Bosons with attraction between neighbours on the rectangular lattice at filling 1

Each site of the infinite rectangular lattice holds any number of bosons, n = b†b. A site has 2 horizontal bonds and 2 vertical bonds.
H = −Σ_horizontal K_ij − ½ Σ_vertical K_ij − 2 Σ_horizontal n_i n_j − Σ_vertical n_i n_j + Σ u_i, with K_ij = b_i†b_j + h.c. and u = 10n(n − 1).
Bound e, the lowest energy per site at mean density ⟨n⟩ = 1.

Bounds and percentage ranges are rounded outwards (lower ends down, upper ends up). Gaps and other percentages come from the printed numbers.

Anderson's bound writes H as a sum of overlapping cluster Hamiltonians h, each at least its lowest level. Single bonds need no chemical potential here. Each h conserves N = Σ n, so small N can be diagonalized (levels at or near the minimum are rounded down, to certified floors). For the tail of large N, h is bounded by a sum of one-site floors, since ±K_ij ≤ n_i + n_j, and 2n_i n_j ≤ n_i² + n_j².
A horizontal bond has h = −K₁₂ − 2n₁n₂ + (1/3)(u₁ + u₂). On |1, 1⟩, |2, 0⟩ (symmetrized) it is [−2, −2; −2, 20/3]. For N = 0…2 the lowest levels are 0, −1, −2.4393. For whole n the floor is (7/3)n² − (13/3)n ≥ 3n − 16/3 on each end, so h ≥ 3N − 32/3, which is at least −1.6667 from N = 3 on.
A vertical bond has 1/2 times the h of a horizontal bond.
So e ≥ −2.4393 − 1.2197 ≥ −3.659.

Trial states bound e from above. The best Gutzwiller product of one-site states that was found has n = 1. On-site energy 0, neighbours' interaction −3 and hopping 0 give e ≤ −3.000. Products of clusters of 2 sites, holding 1/2 of the horizontal bonds, give −3.090. Those of 4 sites, holding 3/4 of the horizontal bonds, give −3.135. A pair gas starts from n = 1 everywhere, with energy −3. Exciting a bond to (|2, 0⟩ + |0, 2⟩)/√2 costs Δ = 22 and 21, with matrix element τ = 2 and 1 on horizontal and vertical bonds. Let ψ be the square root of a distribution that excites disjoint bonds with weight y² each, y = 0.088 and 0.046. As ψ ≥ 0 and no off-diagonal element of H is positive, other hops can be dropped, and a bond that is excited with probability w adds at most w(Δ − 2τ/y). The monomer–dimer recursion gives w ≥ 0.007507 and 0.002040. With 1 and 1 bonds per site that adds at most −0.221, so e ≤ −3.221.

In the table, a cluster's bonds first have equal weights within a class, each with its share of its ends. Then each u, n, K_ij and n_i n_j gets its own weight. The chemical potential is optimized for every entry. Sectors up to the listed N are certified one by one, on symmetric states, which hold the lowest level by Perron–Frobenius. A star is all the bonds at one site. A double star is a bond and every bond that touches it. 'With all neighbours' adds every adjacent site, and all bonds among them. An asterisk means that the tail's floor is reached, so a higher N could do better. Gaps from the reweighted bounds to −3.221 are relative to T = 0.430, the size of the retained hopping energy in the pair gas.
clusters | sites | N ≤ | states in the largest sector | e ≥ (equal) | e ≥ (reweighted) | gap | seconds
bonds | 2, 2 | 24 | 13 | −3.659 | −3.659 | 102% | 0.2
4-rings | 4 | 8 | 45 | −3.435 | −3.435 | 50% | 0.05
stars | 5 | 19 | 2640 | −3.359 | −3.308 | 20% | 2
two 4-rings on one bond | 6, 6 | 17 | 6666 | −3.372 | −3.313 | 21% | 5
double stars | 8, 8 | 17 | 58773 | −3.337 | −3.272* | 12% | 90
bonds with all neighbours | 8, 8 | 17 | 88605 | −3.337 | −3.270* | 11% | 130

For the bonds with all neighbours, leaving the weights of n, of u or of the bonds unoptimized gives −3.273, −3.328 or −3.321. With all weights free, also making equivalent sites agree on every P(n) up to n = 4 gives −3.269. Thus −3.269 ≤ e ≤ −3.221, and the Gutzwiller bound is too high by 51% to 63% of T.

With the hopping scaled by s, using reweighted stars:
s | e ≥ | Gutzwiller e ≤ | its largest |⟨b⟩|
1/4 | −3.017 | −3.000 | 0
1/2 | −3.067 | −3.000 | 0
3/4 | −3.161 (limited by the tail) | −3.000 | 0
5/4 | −3.515 | −3.022 | 0.37
3/2 | −3.790 | −3.212 | 0.59
2 | −4.536 | −3.934 | 0.76
As e is concave in s, the true hopping energy at s = 1 is at least (−3.79 + 3.221)/0.5 = −1.138 and at most (−3.221 + 3.067)/0.5 = −0.308.